The first gap of the optical superlattice −2.5 cos 2x + 1.5 cos 4x + 2.5 cos 6x + 2.5 cos 8x

An atom on the infinite line has H = −d²/dx² + V with V = −2.5 cos 2x + 1.5 cos 4x + 2.5 cos 6x + 2.5 cos 8x, of period π, in recoil units. Bound the gap between bands 1 and 2.

Bounds are rounded outwards (lower ones down, upper ones up). Percentages, and bounds on the gap for this V, come from the printed numbers.

V is even, so by Floquet theory gap n lies between the levels aₙ and bₙ that grow out of cos nx and sin nx. Here they are a₁ and b₁, of antiperiod π. Subdividing the period proves V ≥ v = −6.4, against −9 from the amplitudes alone.

a₁ is the lowest level among cos x, cos 3x, cos 5x, …, where
V cos x = −1.25 cos x − 0.5 cos 3x + 2 cos 5x + 2.5 cos 7x + 1.25 cos 9x
V cos 3x = −0.5 cos x + 1.25 cos 3x + 0.75 cos 7x + 1.25 cos 9x + 1.25 cos 11x
V cos 5x = 2 cos x − 1.25 cos 7x + 0.75 cos 9x + 1.25 cos 11x + 1.25 cos 13x
Twice the mean of f(H − E)g, for f and g up to cos 5x, is the matrix

  [−0.25 − E, −0.5, 2]
  [−0.5, 10.25 − E, 0]
  [2, 0, 25 − E]

At E = −0.43 its pivots in Gaussian elimination (exact in sign) are 0.180, 9.29 and −0.114. As one is negative, min–max gives a₁ < −0.43. On the omitted waves H − E ≥ q² + v − E, where q ≥ 7 is the wave number. So the Schur complement is at least the matrix minus Σ uuᵀ/(q² + v − E), with u each wave's column of couplings. For the lower bound take E = −0.62:

omitted | u | denominator
cos 7x | (2.5, 0.75, −1.25) | 49 − 6.4 + 0.62 = 43.22
cos 9x | (1.25, 1.25, 0.75) | 81 − 6.4 + 0.62 = 75.22
cos 11x | (0, 1.25, 1.25) | 121 − 6.4 + 0.62 = 115.22
cos 13x | (0, 0, 1.25) | 169 − 6.4 + 0.62 = 163.22

The entries that change are
(1, 1): 0.37 − 6.25/43.22 − 1.5625/75.22 ≈ 0.2046
(1, 2): −0.5 − 1.875/43.22 − 1.5625/75.22 ≈ −0.5642
(1, 3): 2 + 3.125/43.22 − 0.9375/75.22 ≈ 2.0598
(2, 2): 10.87 − 0.5625/43.22 − 1.5625/75.22 − 1.5625/115.22 ≈ 10.8227
(2, 3): 0 + 0.9375/43.22 − 0.9375/75.22 − 1.5625/115.22 ≈ −0.0043
(3, 3): 25.62 − 1.5625/43.22 − 0.5625/75.22 − 1.5625/115.22 − 1.5625/163.22 ≈ 25.5532

The pivots become 0.205, 9.27 and 1.34. As none is negative, a₁ ≥ −0.62.

b₁ is the lowest level among sin x, sin 3x, sin 5x, …, where
V sin x = 1.25 sin x − 2 sin 3x − 0.5 sin 5x + 1.25 sin 9x
V sin 3x = −2 sin x − 1.25 sin 3x − 2.5 sin 5x + 0.75 sin 7x + 1.25 sin 9x + 1.25 sin 11x
V sin 5x = −0.5 sin x − 2.5 sin 3x − 1.25 sin 7x + 0.75 sin 9x + 1.25 sin 11x + 1.25 sin 13x
Up to sin 5x the matrix is

  [2.25 − E, −2, −0.5]
  [−2, 7.75 − E, −2.5]
  [−0.5, −2.5, 25 − E]

At E = 1.54 its pivots are 0.710, 0.576 and −3.40. As one is negative, b₁ < 1.54. For the lower bound take E = 1.49:

omitted | u | denominator
sin 7x | (0, 0.75, −1.25) | 49 − 6.4 − 1.49 = 41.11
sin 9x | (1.25, 1.25, 0.75) | 81 − 6.4 − 1.49 = 73.11
sin 11x | (0, 1.25, 1.25) | 121 − 6.4 − 1.49 = 113.11
sin 13x | (0, 0, 1.25) | 169 − 6.4 − 1.49 = 161.11

The entries that change are
(1, 1): 0.76 − 1.5625/73.11 ≈ 0.738628
(1, 2): −2 − 1.5625/73.11 ≈ −2.021372
(1, 3): −0.5 − 0.9375/73.11 ≈ −0.512823
(2, 2): 6.26 − 0.5625/41.11 − 1.5625/73.11 − 1.5625/113.11 ≈ 6.211131
(2, 3): −2.5 + 0.9375/41.11 − 0.9375/73.11 − 1.5625/113.11 ≈ −2.503832
(3, 3): 23.51 − 1.5625/41.11 − 0.5625/73.11 − 1.5625/113.11 − 1.5625/161.11 ≈ 23.440786

The pivots become 0.739, 0.679 and 0.612. As none is negative, b₁ ≥ 1.49.

So 1.92 ≤ b₁ − a₁ ≤ 2.16. With other numbers of waves in each sector:

waves | a₁ | b₁ | uncertainty/gap | time
1 | [−0.70, −0.24] | [0.3, 2.3] | 118% | 3 ms
2 | [−0.66, −0.27] | [1.46, 1.60] | 25% | 2 ms
3 | [−0.62, −0.43] | [1.491, 1.532] | 11% | 2 ms
4 | [−0.593, −0.569] | [1.491, 1.531] | 3.1% | 2 ms
5 | [−0.59102, −0.59075] | [1.4945, 1.4969] | 0.13% | 2 ms
6 | [−0.59102, −0.59078] | [1.494709, 1.494737] | 0.013% | 2 ms
7 | [−0.591009, −0.590972] | [1.4947104, 1.4947193] | 0.0022% | 2 ms
8 | [−0.5910077, −0.5910062] | [1.4947105, 1.4947142] | 0.00025% | 2 ms

The gap therefore lies in [2.0857167, 2.0857219]. Against b₁ ≈ 1.49471, the upper bound from three waves, 1.53111, is 0.03640 too high and the lower one, 1.49195, is 0.00276 too low. Using the smallest denominator throughout would leave it 0.03484 too low. Aronszajn's projection of V − v on the same waves leaves it 0.00187 too low.

A band's Wannier function is centred on x = 0 if its two edges have the same parity, and on π/2 otherwise (Kohn, Zak). Certified with up to 24 waves, and rounded outwards:

band | bottom | top | centre
1 | a₀ ≥ −0.87 | a₁ ≤ −0.59 | 0
2 | b₁ ≥ 1.49 | b₂ ≤ 2.66 | 0
3 | a₂ ≥ 5.24 | b₃ ≤ 8.08 | π/2

Changing one amplitude:

amplitude of cos 8x | a₁ − b₁
−2.5 | [−1.88, −1.87]
0 | [−1.99, −1.98]
1.25 | [−2.04, −2.03]
2.5 | [−2.09, −2.08]
5 | [−2.18, −2.17]
7.5 | [−2.25, −2.24]